Two electrons in a lattice of three wells, in one dimension

Two electrons (ħ = m = 1) move in the continuum between hard walls at x = ±3, in the potential v(x) = −0.5 cos(πx). They have the softened Coulomb repulsion w(r) = 2/√(r² + 0.25). E is the lowest singlet, and E′ the lowest triplet.

Bounds, including those on w, one-electron levels and Onsager's cost, are rounded outwards (lower ones down, upper ones up). Gaps come from the printed numbers.

The lowest one-electron levels are:
orbital | free wavenumber | energy to first order in v | certified at least
1 | (1/6)π | 0.137 + 0 | 0.108
2 | (1/3)π | 0.548 + 0 | 0.503
3 | (1/2)π | 1.234 − 0.250 | 0.977
4 | (2/3)π | 2.193 + 0 | 2.224
5 | (5/6)π | 3.427 + 0 | 3.440
Dropping w gives E ≥ 2 × 0.108 = 0.216, and w ≥ w(6) ≥ 0.332 raises that to 0.548.

Onsager: w is positive definite, so the two electrons with countercharges 0.6 and 0.6 at −1.5 and 1.5 have energy ≥ 0, self-terms included. In place of their repulsion, v gains 0.6w(|x + 1.5|) + 0.6w(|x − 1.5|), at a cost of ½(2 + 0.6² + 0.6²)w(0) + 0.36w(3) ≤ 5.677. The new levels give E ≥ 2 × 1.946 − 5.677 = −1.785, worse than dropping w.

A preliminary trial state gives E ≤ 1.43. Bazley's inequality w ≥ P[P(w + c)⁻¹P]⁻¹P − c holds for any projection P and shift c > 0. If P keeps the orbital products with energy under the cutoff 1.43 + c, all others stay at or above 1.43, and a finite matrix gives the bound. For the orbitals (1,1) alone, ⟨w⟩ ≈ 1.973 would become 1/0.6704 − 0.05 ≈ 1.442 at c = 0.05. The cutoff 1.48 keeps (1,1), (1,2), (1,3) and (2,2), where 1/(w + 0.05) ≈ [[0.670, 0, 0.244, −0.270], [0, 0.609, 0, 0], [0.244, 0, 0.761, −0.412], [−0.270, 0, −0.412, 0.971]]. From unrounded entries and orbital energies, H becomes [[1.933, 0, −0.391, 0.326], [0, 2.204, 0, 0], [−0.391, 0, 2.831, 0.653], [0.326, 0, 0.653, 2.355]], which gives 1.419. The final trial state's main configurations in the first eight orbitals have these uncertified weights.
orbitals | energy | in that matrix's lowest state | in the final trial state
(1,1) | 2 × 0.108 = 0.216 | 0.4856 | 0.4913
(2,2) | 2 × 0.503 = 1.006 | 0.3110 | 0.3102
(1,3) | 0.108 + 0.977 = 1.085 | 0.2034 | 0.1973
(3,3) | 2 × 0.977 = 1.954 | left out | 0.0007
(1,5) | 0.108 + 3.440 = 3.548 | left out | 0.0004
all others | – | under 0.0005 | 0.0001

Rayleigh–Ritz gives upper bounds, and gaps are relative to w's effect, 1.21.
c | cutoff | states | lower | upper | gap | time
0.05 | 1.48 | 4 | 1.4195 | 1.4265 | 0.58% | 20 ms
3 | 4.43 | 12 | 1.42317 | 1.42347 | 0.025% | 30 ms
10 | 11.43 | 31 | 1.423250 | 1.423267 | 0.0014% | 30 ms
At the fixed cutoff 4.43, c = 0.15 gives 1.422752, c = 1.5 gives 1.423054, c = 3 gives 1.423177 and c = 3.3 gives only the omitted states' 4.43 − 3.3 = 1.13. Altogether 1.423250 ≤ E ≤ 1.423267.

The same method encloses the other state.
state | bound without w | main orbitals and weight | lower | upper | minus E
lowest triplet | 0.611 | (1,2), 89% | 1.4431035 | 1.4431045 | [0.0198365, 0.0198545]

Other repulsions give:
w | E | E′ − E
0.2/√(r² + 0.25) | [0.40529, 0.40530] | [0.30170, 0.30172]
0.5/√(r² + 0.25) | [0.64991, 0.64992] | [0.19316, 0.19318]
1/√(r² + 0.25) | [0.96883, 0.96884] | [0.08741, 0.08743]
3/√(r² + 0.25) | [1.78864, 1.78865] | [0.00555, 0.00557]